Consistent marginals for the spin-(½, 1) XXZ chain with single-ion anisotropy and rhombic anisotropy

Each cell n ∈ ℤ has spins aₙ and bₙ of lengths ½ and 1 (ħ = 1), and

H = Σₙ [aˣₙbˣₙ + aʸₙbʸₙ + bˣₙaˣₙ₊₁ + bʸₙaʸₙ₊₁ + 0.5 (aᶻₙbᶻₙ + bᶻₙaᶻₙ₊₁) − (bᶻₙ)² − 0.1 [(bˣₙ)² − (bʸₙ)²]].

Bound the ground-state energy per cell, e, by requiring a cluster's density matrix to look translation invariant.

Gaps and percentages come from the printed, rounded numbers, unless stated otherwise.

On the consecutive sites b₁, a₂, b₂, a₃, b₃ (written b₁…b₃), sharing each term equally among its copies gives

K = (1/2) (aˣ₂bˣ₂ + aʸ₂bʸ₂ + aˣ₃bˣ₃ + aʸ₃bʸ₃ + bˣ₁aˣ₂ + bʸ₁aʸ₂ + bˣ₂aˣ₃ + bʸ₂aʸ₃) + (1/4) (aᶻ₂bᶻ₂ + aᶻ₃bᶻ₃ + bᶻ₁aᶻ₂ + bᶻ₂aᶻ₃) − (1/3) [(bᶻ₁)² + (bᶻ₂)² + (bᶻ₃)²] − (1/30) [(bˣ₁)² − (bʸ₁)² + (bˣ₂)² − (bʸ₂)² + (bˣ₃)² − (bʸ₃)²],

whose translates add up to H. The sectors of K begin at −2.04815 for even parity of the number of steps down from all spins up and −1.951 for odd. So e ≥ −2.0482 (bounds are verified and rounded outwards). Averaged over translations, the true state has the same reduced density matrix (marginal) on b₁a₂b₂ and b₂a₃b₃, and minimizing ⟨K⟩ under that condition raises the bound to −2.0089. To see what matters, each row below requires one more operator to have the same mean on all its copies in the cluster. Each was picked for its gain and simplicity, from up to 13 tried at that step.

operator | copies' means in the previous optimal density matrix | e ≥ | part of the full gain so far | lost if only this row is dropped (from unrounded values)
(bᶻₙ)² | 0.89, 0.77, 0.89 | −2.0339 | 36% | 58%
aˣₙbˣₙ | −0.246, −0.302 | −2.0244 | 61% | 24%
bˣₙaˣₙ₊₁ | −0.301, −0.249 | −2.0173 | 79% | 6%
(bˣₙ)² − (bʸₙ)² | 0.28, 0.42, 0.28 | −2.0157 | 83% | 5%
bᶻₙaᶻₙ₊₁(bᶻₙ₊₁)² | −0.268, −0.300 | −2.0123 | 91% | 8%
aᶻₙbᶻₙ | −0.292, −0.275 | −2.0108 | 95% | 1%
bˣₙaˣₙ₊₁(bˣₙ₊₁)² | −0.286, −0.281 | −2.0105 | 96% | 0.8%

The multipliers of these conditions add terms that cancel between translates. Rounded, they give the certificate

K′ = 0.5 (aˣ₂bˣ₂ + aʸ₂bʸ₂) + 0.5 (aˣ₃bˣ₃ + aʸ₃bʸ₃) + 0.5 (bˣ₁aˣ₂ + bʸ₁aʸ₂) + 0.5 (bˣ₂aˣ₃ + bʸ₂aʸ₃) + 0.13 aᶻ₂bᶻ₂ + 0.37 aᶻ₃bᶻ₃ + 0.25 bᶻ₁aᶻ₂ + 0.25 bᶻ₂aᶻ₃ + 0.07 (bᶻ₁)² − 0.97 (bᶻ₂)² − 0.1 (bᶻ₃)² − 0.09 [(bˣ₁)² − (bʸ₁)²] + 0.03 [(bˣ₂)² − (bʸ₂)²] − 0.04 [(bˣ₃)² − (bʸ₃)²] + 0.29 aˣ₂bˣ₂ − 0.29 aˣ₃bˣ₃ − 0.35 bˣ₁aˣ₂ + 0.35 bˣ₂aˣ₃ + 0.19 bᶻ₁aᶻ₂(bᶻ₂)² − 0.19 bᶻ₂aᶻ₃(bᶻ₃)² − 0.13 bˣ₁aˣ₂(bˣ₂)² + 0.13 bˣ₂aˣ₃(bˣ₃)².

The sectors of K′ begin at −2.011 for even parity and −2.01193 for odd. So e ≥ −2.0120. The last row's −2.0105 uses the multipliers before rounding, and the full −2.0089 uses all the conditions, in separate certificates.

Matrix-product states of bond dimension χ give e ≤ −1.972 (χ = 2), −1.980 (χ = 4) and −1.981 (χ = 8 to 32). The best product state found has −1.691, so the correlation energy is about 0.290. The table's three lower bounds impose no condition, equal means for the terms of H, and equal marginals. The gap from the third to −1.981 is given relative to the correlation energy.

best cluster tried of each length | states | no condition | terms of H | marginals | gap | time
b₁a₂b₂ | 18 | −2.070 | −2.070 | −2.070 | 31% | 0.02 s
a₁…b₂ | 36 | −2.203 | −2.047 | −2.047 | 23% | 0.04 s
b₁…b₃ | 108 | −2.0482 | −2.014 | −2.0089 | 9.6% | 0.1 s
a₁…b₃ | 216 | −2.088 | −2.005 | −1.997 | 5.5% | 0.5 s
a₁…a₄ | 432 | −2.089 | −2.004 | −1.995 | 4.8% | 4 s

Hence −1.995 ≤ e ≤ −1.981. The lower bound comes from the marginals on a₁…a₄, by a separate certificate that is not printed. On a₁…a₄, operators outside H close 39% of the gap left at −2.004.

uncertified mean (a selection) | optimum on 5 spins | on 7 | trial state
aˣₙbˣₙ + aʸₙbʸₙ | −0.442 | −0.432 | −0.416
bˣₙaˣₙ₊₁ + bʸₙaʸₙ₊₁ | −0.442 | −0.432 | −0.416
aᶻₙbᶻₙ | −0.271 | −0.276 | −0.295
bᶻₙaᶻₙ₊₁ | −0.271 | −0.276 | −0.295
(bᶻₙ)² | 0.806 | 0.815 | 0.831
(bˣₙ)² − (bʸₙ)² | 0.475 | 0.396 | 0.242
aˣₙbˣₙ | −0.302 | −0.284 | −0.245
bˣₙaˣₙ₊₁ | −0.302 | −0.284 | −0.245

The optimum has entropy under 0.01 bits on b₁…b₃ but 1.50 on b₁a₂b₂, a drop that no translation-invariant state can have. On a₁…a₄ the drop is 0.85 bits.

With coefficient g on O = (bˣₙ)² − (bʸₙ)², equal marginals within a₁…b₃ and freshly optimized trial states with χ ≤ 16 give:

g | e ≥ | e ≤ | product state | gap | ⟨O⟩ at the optimum | in the trial state
−0.05 | −1.9799 | −1.9723 | −1.6544 | 2.4% | 0.196 | 0.121
−0.1 | −1.997 | −1.981 | −1.691 | 5.5% | 0.393 | 0.242
−0.15 | −2.018 | −1.996 | −1.729 | 8.2% | 0.458 | 0.371
−0.2 | −2.042 | −2.019 | −1.766 | 9.1% | 0.498 | 0.491
−0.3 | −2.095 | −2.071 | −1.843 | 11% | 0.549 | 0.555